Ising sawtooth chain, with J₁, J₂, J₃ and h

Each cell of an infinite sawtooth chain has spins a and b, each ±1. A prime marks a spin of the previous cell, and a double prime one of the cell before that. The energy is the sum over cells of w = J₁aa′ + J₂(ab + ab′) + J₃aa″ − h(a + b). Bound the least energy per cell, E₀, over all sequences, for (J₁, J₂, J₃, h) = (2, 1, 2, 9), (−7, 5, 8, 12) and (1, 2, 1, 5).

Write a cell (a, b) as U = ++, X = +−, Y = −+ or D = −−. A sequence is a walk v → v′ on 16 states, the last two cells, and w(x) is the cost of appending x. For any function u, u(v′) − u(v) telescopes, so E₀ ≥ min [w + u(v′) − u(v)] over all steps. Any cycle's mean cost is an upper bound, and the best u reaches the minimum mean cycle.

For (2, 1, 2, 9), no step is cheaper than appending U to YD, so E₀ ≥ −2 − 2 − 18 = −22. Let fₖ(v) = min [w + fₖ₋₁(v′)], with f₀ = 0, be the least cost of k steps from v.

v | w(U) | w(X) | w(Y) | w(D) | f₁ | f₂ | f₃ | f₄
UU | −12 | 4 | −6 | 14 | −12 | −24 | −38 | −50
UX | −14 | 2 | −4 | 16 | −14 | −26 | −38 | −52
UY | −16 | 0 | −2 | 18 | −16 | −32 | −44 | −56
UD | −18 | −2 | 0 | 20 | −18 | −34 | −46 | −58
XU | −12 | 4 | −6 | 14 | −12 | −24 | −38 | −50
XX | −14 | 2 | −4 | 16 | −14 | −26 | −38 | −52
XY | −16 | 0 | −2 | 18 | −16 | −32 | −44 | −56
XD | −18 | −2 | 0 | 20 | −18 | −34 | −46 | −58
YU | −16 | 0 | −2 | 18 | −16 | −28 | −40 | −54
YX | −18 | −2 | 0 | 20 | −18 | −30 | −42 | −56
YY | −20 | −4 | 2 | 22 | −20 | −36 | −48 | −60
YD | −22 | −6 | 4 | 24 | −22 | −38 | −50 | −62
DU | −16 | 0 | −2 | 18 | −16 | −28 | −40 | −54
DX | −18 | −2 | 0 | 20 | −18 | −30 | −42 | −56
DY | −20 | −4 | 2 | 22 | −20 | −36 | −48 | −60
DD | −22 | −6 | 4 | 24 | −22 | −38 | −50 | −62

Cutting the walk into free pieces of k steps gives E₀ ≥ min fₖ/k = −22, −19, −50/3, −31/2. Karp's algorithm finds the cycle (UUY), which gives E₀ ≤ −38/3, leaving gaps of 25%, 17%, 11%, 7.7%. Gaps are relative to the full range of the energy per cell, from the minimum to the maximum mean cycle, 110/3. Take u = min [fₖ + (38/3)k] over k = 0 to 4. Then no excess Δ = w + u(v′) − u(v) + 38/3 is negative:

v | u | Δ(U) | Δ(X) | Δ(Y) | Δ(D)
UU | 0 | 2/3 | 46/3 | 0 | 18
UX | −4/3 | 0 | 44/3 | 10/3 | 64/3
UY | −20/3 | 0 | 14 | 20/3 | 74/3
UD | −26/3 | 0 | 14 | 32/3 | 86/3
XU | 0 | 2/3 | 46/3 | 0 | 18
XX | −4/3 | 0 | 44/3 | 10/3 | 64/3
XY | −20/3 | 0 | 14 | 20/3 | 74/3
XD | −26/3 | 0 | 14 | 32/3 | 86/3
YU | −10/3 | 0 | 44/3 | 22/3 | 76/3
YX | −16/3 | 0 | 44/3 | 34/3 | 88/3
YY | −32/3 | 0 | 14 | 44/3 | 98/3
YD | −38/3 | 0 | 14 | 56/3 | 110/3
DU | −10/3 | 0 | 44/3 | 22/3 | 76/3
DX | −16/3 | 0 | 44/3 | 34/3 | 88/3
DY | −32/3 | 0 | 14 | 44/3 | 98/3
DD | −38/3 | 0 | 14 | 56/3 | 110/3

Δ vanishes along UY → YU → UU → UY, which repeats (UUY), so E₀ = (2J₂ − J₁ − J₃ − 4h)/3 = −38/3. No other cycle ties. A cheapest fault, …(UUY) UUUY (UUY)…, pays 2/3 on UU → UU. Now vary J₂ alone. As E₀ is concave, certificates at the crossings and limits (not shown) prove the whole table.

a ground state | E₀ | range
(U) | 2J₂ − 14 | J₂ ≤ 1/2
(UUY) | (2J₂ − 40)/3 | 1/2 ≤ J₂ ≤ 7/2
(UUYY) | −11 | 7/2 ≤ J₂ ≤ 9/2
(UYYX) | (−13 − 2J₂)/2 | 9/2 ≤ J₂ ≤ 21/2
(X) | 4 − 2J₂ | J₂ ≥ 21/2

For (−7, 5, 8, 12), no step is cheaper than appending U to YX, so E₀ ≥ −7 − 8 − 24 = −39.

v | w(U) | w(X) | w(Y) | w(D) | f₁ | f₂ | f₃ | f₄
UU | −13 | 1 | −11 | 23 | −13 | −36 | −51 | −80
UX | −23 | −9 | −1 | 33 | −23 | −36 | −59 | −74
UY | 1 | 15 | −25 | 9 | −25 | −40 | −69 | −82
UD | −9 | 5 | −15 | 19 | −15 | −38 | −59 | −74
XU | −13 | 1 | −11 | 23 | −13 | −36 | −51 | −80
XX | −23 | −9 | −1 | 33 | −23 | −36 | −59 | −74
XY | 1 | 15 | −25 | 9 | −25 | −40 | −69 | −82
XD | −9 | 5 | −15 | 19 | −15 | −38 | −59 | −74
YU | −29 | −15 | 5 | 39 | −29 | −42 | −65 | −80
YX | −39 | −25 | 15 | 49 | −39 | −52 | −75 | −90
YY | −15 | −1 | −9 | 25 | −15 | −44 | −57 | −80
YD | −25 | −11 | 1 | 35 | −25 | −54 | −67 | −90
DU | −29 | −15 | 5 | 39 | −29 | −42 | −65 | −80
DX | −39 | −25 | 15 | 49 | −39 | −52 | −75 | −90
DY | −15 | −1 | −9 | 25 | −15 | −44 | −57 | −80
DD | −25 | −11 | 1 | 35 | −25 | −54 | −67 | −90

So E₀ ≥ min fₖ/k = −39, −27, −25, −45/2. Karp's algorithm finds the cycle (UUYY), which gives E₀ ≤ −20, leaving gaps of 35%, 13%, 9.1%, 4.5%. Gaps are relative to the full range, 55. Take u = min [fₖ + 20k] over k = 0 to 4. Then no excess Δ = w + u(v′) − u(v) + 20 is negative:

v | u | Δ(U) | Δ(X) | Δ(Y) | Δ(D)
UU | 0 | 7 | 18 | 0 | 43
UX | −3 | 0 | 11 | 13 | 56
UY | −9 | 21 | 25 | 0 | 24
UD | 0 | 2 | 6 | 1 | 25
XU | 0 | 7 | 18 | 0 | 43
XX | −3 | 0 | 11 | 13 | 56
XY | −9 | 21 | 25 | 0 | 24
XD | 0 | 2 | 6 | 1 | 25
YU | −9 | 0 | 11 | 25 | 68
YX | −19 | 0 | 11 | 45 | 88
YY | −4 | 0 | 4 | 11 | 35
YD | −14 | 0 | 4 | 31 | 55
DU | −9 | 0 | 11 | 25 | 68
DX | −19 | 0 | 11 | 45 | 88
DY | −4 | 0 | 4 | 11 | 35
DD | −14 | 0 | 4 | 31 | 55

Δ vanishes along YY → YU → UU → UY → YY, which repeats (UUYY), so E₀ = −J₃ − h = −20. No other cycle ties. A cheapest fault, …(UUYY) XUYY (UUYY)…, pays 4 on YY → YX. Now vary h ≥ 0 alone.

a ground state | E₀ | range
(UYYX) | (−26 − h)/2 | 0 ≤ h ≤ 10
(UUYY) | −8 − h | 10 ≤ h ≤ 19
(U) | 11 − 2h | h ≥ 19

For (1, 2, 1, 5), no step is cheaper than appending U to YD, so E₀ ≥ −1 − 1 − 10 = −12.

v | w(U) | w(X) | w(Y) | w(D) | f₁ | f₂ | f₃ | f₄
UU | −4 | 2 | −6 | 8 | −6 | −12 | −18 | −24
UX | −8 | −2 | −2 | 12 | −8 | −14 | −20 | −26
UY | −6 | 0 | −4 | 10 | −6 | −12 | −18 | −24
UD | −10 | −4 | 0 | 14 | −10 | −16 | −22 | −28
XU | −4 | 2 | −6 | 8 | −6 | −12 | −18 | −24
XX | −8 | −2 | −2 | 12 | −8 | −14 | −20 | −26
XY | −6 | 0 | −4 | 10 | −6 | −12 | −18 | −24
XD | −10 | −4 | 0 | 14 | −10 | −16 | −22 | −28
YU | −6 | 0 | −4 | 10 | −6 | −12 | −18 | −24
YX | −10 | −4 | 0 | 14 | −10 | −16 | −22 | −28
YY | −8 | −2 | −2 | 12 | −8 | −14 | −20 | −26
YD | −12 | −6 | 2 | 16 | −12 | −18 | −24 | −30
DU | −6 | 0 | −4 | 10 | −6 | −12 | −18 | −24
DX | −10 | −4 | 0 | 14 | −10 | −16 | −22 | −28
DY | −8 | −2 | −2 | 12 | −8 | −14 | −20 | −26
DD | −12 | −6 | 2 | 16 | −12 | −18 | −24 | −30

So E₀ ≥ min fₖ/k = −12, −9, −8, −15/2. Karp's algorithm finds the cycle (UUY), which gives E₀ ≤ −6, leaving gaps of 27%, 14%, 9.1%, 6.8%. Gaps are relative to the full range, 22. Take u = min [fₖ + 6k] over k = 0 to 4. Then no excess Δ = w + u(v′) − u(v) + 6 is negative:

v | u | Δ(U) | Δ(X) | Δ(Y) | Δ(D)
UU | 0 | 2 | 6 | 0 | 10
UX | −2 | 0 | 4 | 6 | 16
UY | 0 | 0 | 2 | 0 | 10
UD | −4 | 0 | 2 | 8 | 18
XU | 0 | 2 | 6 | 0 | 10
XX | −2 | 0 | 4 | 6 | 16
XY | 0 | 0 | 2 | 0 | 10
XD | −4 | 0 | 2 | 8 | 18
YU | 0 | 0 | 4 | 2 | 12
YX | −4 | 0 | 4 | 10 | 20
YY | −2 | 0 | 2 | 4 | 14
YD | −6 | 0 | 2 | 12 | 22
DU | 0 | 0 | 4 | 2 | 12
DX | −4 | 0 | 4 | 10 | 20
DY | −2 | 0 | 2 | 4 | 14
DD | −6 | 0 | 2 | 12 | 22

Δ vanishes along UY → YU → UU → UY, which repeats (UUY), so E₀ = (2J₂ − J₁ − J₃ − 4h)/3 = −6. Other cycles, such as (UUYY), have no excess either. In all, 5 steps on 4 states lie on such cycles. The largest eigenvalue of their adjacency matrix is the root 1.2207 of x⁴ − x − 1, whose logarithm, 0.199, is the residual entropy per cell. Now vary J₂ alone.

a ground state | E₀ | range
(U) | 2J₂ − 8 | J₂ ≤ 1/2
(UUY) | (2J₂ − 22)/3 | 1/2 ≤ J₂ ≤ 2
(UUYY) | −6 | 2 ≤ J₂ ≤ 5/2
(UYYX) | (−7 − 2J₂)/2 | 5/2 ≤ J₂ ≤ 11/2
(X) | 2 − 2J₂ | J₂ ≥ 11/2